Quantum Max Cut on a graph with 11 vertices and 18 edges

On 11 qubits, hᵢⱼ = (1 − SWAPᵢⱼ)/2 projects on a singlet. Bound the top eigenvalue λ of Σ hᵢⱼ over the 18 edges 1–2, 1–6, 1–11, 2–3, 2–8, 3–4, 3–11, 4–5, 4–7, 5–6, 5–10, 6–7, 7–8, 7–9, 8–9, 9–10, 9–11, 10–11.

Bounds are rounded outwards (lower ones down, upper ones up). Percentages come from the printed bounds, and the share of λ that the matching achieves is rounded down.

Any state's score bounds λ from below. A maximum cut, {1,3,5,7,8,10} | {2,4,6,9,11}, misses 5–10, 7–8, 9–11, and scores 15/2 as a product state. Singlets on the matching 1–11, 2–8, 3–4, 5–10, 7–9 leave 1/4 on the other edges, and score 5 + 13/4 = 8.25.

From above, a star of d edges has Σh ≤ (d+1)/2, so the positive parts of 2⟨h⟩ − 1 form a fractional matching. Its dual, yᵢ + yⱼ ≥ 1 with y = 1/2 on every vertex, gives λ ≤ (18 + 5.5)/2 = 11.75.

Squares of Hermitian operators are nonnegative, and expand by h² = h and {hᵢⱼ, hᵢₖ} = (hᵢⱼ + hᵢₖ − hⱼₖ)/2. Images are under the 4 symmetries generated by (1 3)(4 6) and (1 4)(2 5)(3 6)(7 11)(8 10).
  (10 − 4h₁,₂ − 5h₁,₆ − 6h₁,₁₁)² = 100 − 42h₁,₂ − 50h₁,₆ − 57h₁,₁₁ − 10h₂,₆ − 12h₂,₁₁ − 15h₆,₁₁, weight 1, 4 images
  (3 − (h₁,₂ + h₂,₃) − 2h₂,₈)² = 9 − 3.5(h₁,₂ + h₂,₃) − 6h₂,₈ − 0.5h₁,₃ − (h₁,₈ + h₃,₈), weight 17, 2 images
  (3 − 2(h₁,₁₁ + h₃,₁₁))² = 9 − 6(h₁,₁₁ + h₃,₁₁) − 2h₁,₃, weight 7, 2 images
  (3 − 2(h₇,₈ + h₇,₉ + h₈,₉))² = 9 − 6(h₇,₈ + h₇,₉ + h₈,₉), weight 17, 2 images
The weighted sum is ≥ 0, with constant 4×100 + 2×17×9 + 2×7×9 + 2×17×9 = 1138. Dropping non-edges, each coefficient of −h should reach 102:
  1–2, 2–3, 4–5, 5–6: 42 + 17×3.5 = 101.5, short by 0.5 each
  1–6, 3–4: 2×50 = 100, short by 2 each
  1–11, 3–11, 4–7, 6–7: 57 + 7×6 = 99, short by 3 each
  2–8, 5–10: 17×6 = 102
  7–8, 10–11: 17×6 = 102
  7–9, 9–11: 17×6 = 102
  8–9, 9–10: 17×6 = 102
Since h ≤ 1, λ ≤ (1138 + 18)/102 < 11.3334.

Diagonalization certifies 9.9742 ≤ λ ≤ 9.9743. Measured from the lower end, the stars are 18% off and these squares 14%. At level k of a hierarchy, a semidefinite program finds the best sum of squares of degree-k polynomials in Paulis or swaps:
  Pauli level 1 (22 moments): λ ≤ 14.0056, 40% off
  swap level 1 (322 moments, 0.1 s): λ ≤ 10.4756, 5.0% off
  Pauli level 2 (322 moments, 0.2 s): λ ≤ 10.1866, 2.1% off
  swap level 1 plus products of two edges (1303 moments, 3 s): λ ≤ 9.9820, 0.078% off

Uncertified ⟨h⟩ at swap level 1 (in brackets, the top eigenstate), for one edge of each symmetry class: 0.63 (0.70) on 1–2, 0.60 (0.43) on 1–6, 0.65 (0.70) on 1–11, 0.62 (0.42) on 2–8, 0.45 (0.36) on 7–8, 0.36 (0.26) on 7–9, 0.65 (0.72) on 8–9. The relaxation puts 17.764 on the 55 pairs within {1…11}, where a total spin ≥ 1/2 allows (11 − 1)(11 + 3)/8 = 17.5. That constraint alone gives 10.3832, closing 18% of the gap.

Total spin 11/2 scores 0. For each lower total spin S, the top eigenvalue, and its bound from swap level 1 with ⟨hS²⟩ = S(S+1)⟨h⟩ imposed:
  S = 9/2, irrep [10,1], dimension 11 − 1 = 10: x/2 ≈ 2.917, where x³ − 12x² + 43x − 41 = 0; bound 3.114
  S = 7/2, irrep [9,2], dimension 55 − 11 = 44: 5.641; bound 5.947
  S = 5/2, irrep [8,3], dimension 165 − 55 = 110: 7.622; bound 8.079
  S = 3/2, irrep [7,4], dimension 330 − 165 = 165: 9.169; bound 9.541
  S = 1/2, irrep [6,5], dimension 462 − 330 = 132: 9.974; bound 10.382
Only S = 1/2 has a bound reaching λ.

By the printed squares alone, the matching achieves 8.25/11.3334 ≥ 72.7% of λ. With an integral matching the star formula would read (18 + 5)/2 = 11.5, and the squares prove that too.